The magnetization curve of the spin-1 Heisenberg branched chain

Each cell n ∈ ℤ has spins aₙ, bₙ and cₙ of length 1 (ħ = 1), and

H = H₀ − h Sᶻ_total, with H₀ = Σₙ [aₙ·cₙ + cₙ·aₙ₊₁ + aₙ·bₙ].

Bound M, the ground state's Sᶻ per cell, for h ≥ 0.

Bounds on energies, M and h are rounded outwards (lower ones down, upper ones up). Widths come from the printed bounds.

Let e(h) be the ground-state energy per cell. At h = 2, the translates of

K = a₁·c₁ + c₁·a₂ + 0.5 a₁·b₁ + 0.5 a₂·b₂ − aᶻ₁ − aᶻ₂ − bᶻ₁ − bᶻ₂ − 2 cᶻ₁

add up to H. The lowest sectors of K begin at −5.9585 for total Sᶻ = 1 (45 states), −5.955 for 2 (30), −5.634 for 3 (15) and −4.752 for 4 (5). So e(2) ≥ −5.959.

Below, L ≤ e comes in the same way from clusters of up to seven spins, with optimized weights. These are separate certificates, which are not printed, and L(2) = −5.915 improves on the bound from K. A matrix-product state with ⟨H₀⟩ ≤ ε and magnetization m (both rounded safely) gives e ≤ U = ε − hm, rounded up. Reversing all spins shows that M ≥ 0 for h > 0. A ground state at h is a trial state at h′, so (h′ − h)M ≤ U(h) − L(h′), and the best h′ on each side gives the last column. A cluster certificate proves M = 3 for h > 4.733.

h | ε | m | U | L | proved M
0 | −3.8828 | 1 | −3.8828 | −3.932 | within ±1.02
0.4 | −3.8828 | 1 | −4.2828 | −4.302 | 0.87 to 1.02
0.8 | −3.8828 | 1 | −4.6828 | −4.7 | 0.952 to 1.026
1.2 | −3.8828 | 1 | −5.0828 | −5.103 | 0.976 to 1.041
1.6 | −3.8828 | 1 | −5.4828 | −5.503 | 0.984 to 1.081
2 | −3.8828 | 1 | −5.8828 | −5.915 | 0.98 to 1.28
2.4 | −3.2055 | 1.3032 | −6.3331 | −6.391 | 1.04 to 1.62
2.8 | −2.4522 | 1.5932 | −6.9131 | −6.98 | 1.30 to 1.90
3.2 | −1.6173 | 1.8716 | −7.6064 | −7.67 | 1.56 to 2.12
3.6 | −0.8125 | 2.1085 | −8.4031 | −8.453 | 1.83 to 2.36
4 | 0.126 | 2.3558 | −9.2972 | −9.344 | 2.11 to 2.58
4.4 | 1.1481 | 2.5989 | −10.287 | −10.327 | 2.35 to 2.79
4.8 | 3 | 3 | −11.4 | −11.4 | 3

The trial energy −3.8828 − h exceeds L(0) by at most 0.0492 and L(2) by at most 0.0322, so 1 − 0.0492/h ≤ M ≤ 1 + 0.0322/(2 − h) in between. For 0.5 ≤ h ≤ 1.5, this keeps M within 0.90 to 1.07, where 1 is 1/3 of saturation. The trial state at h = 0 has, averaged over n, ⟨aᶻₙ⟩ = −0.691, ⟨bᶻₙ⟩ = 0.867, ⟨cᶻₙ⟩ = 0.824, ⟨aₙ·cₙ⟩ = −1.236, ⟨cₙ·aₙ₊₁⟩ = −1.236 and ⟨aₙ·bₙ⟩ = −1.411.

At h = 1.2, the rows 0.4 and 2 give (−4.302 + 5.0828)/0.8 ≤ M ≤ (−5.0828 + 5.915)/0.8. That interval depends on the cluster (a run of sites in the order a₁, b₁, c₁, a₂, …) as follows.

best of up to three clusters of each length, by the sum of both L | L(0.4) | L(2) | M(1.2) | width, as a part of saturation | time
c₁…c₂ | −4.448 | −6.321 | 0.79 to 1.55 | 25% | 0.04 s
c₁…a₃ | −4.365 | −5.962 | 0.89 to 1.10 | 7.0% | 0.2 s
a₁…c₂ | −4.355 | −5.95 | 0.90 to 1.09 | 6.3% | 0.3 s
first table (up to 7 spins) | −4.302 | −5.915 | 0.976 to 1.041 | 2.2% | 0.8 s

The rounded table can't prove an exactly flat plateau, but it limits how wide one can be. A state of magnetization M has ⟨H₀⟩ ≥ L + hM for every row of the first table. To be a ground state it must lie at or below every trial energy, which is possible only between the fields listed here for chosen values of M.

M | ⟨H₀⟩ ≥ | lowest h | highest h
0 | −3.932 | 0 | (−3.8828 + 3.932)/1 ≤ 0.05
1 | −3.9 | 0 | (−3.2055 + 3.9)/(1.3032 − 1) ≤ 2.30
2 | −1.253 | (−1.253 + 2.4522)/(2 − 1.5932) ≥ 2.94 | (0.126 + 1.253)/(2.3558 − 2) ≤ 3.88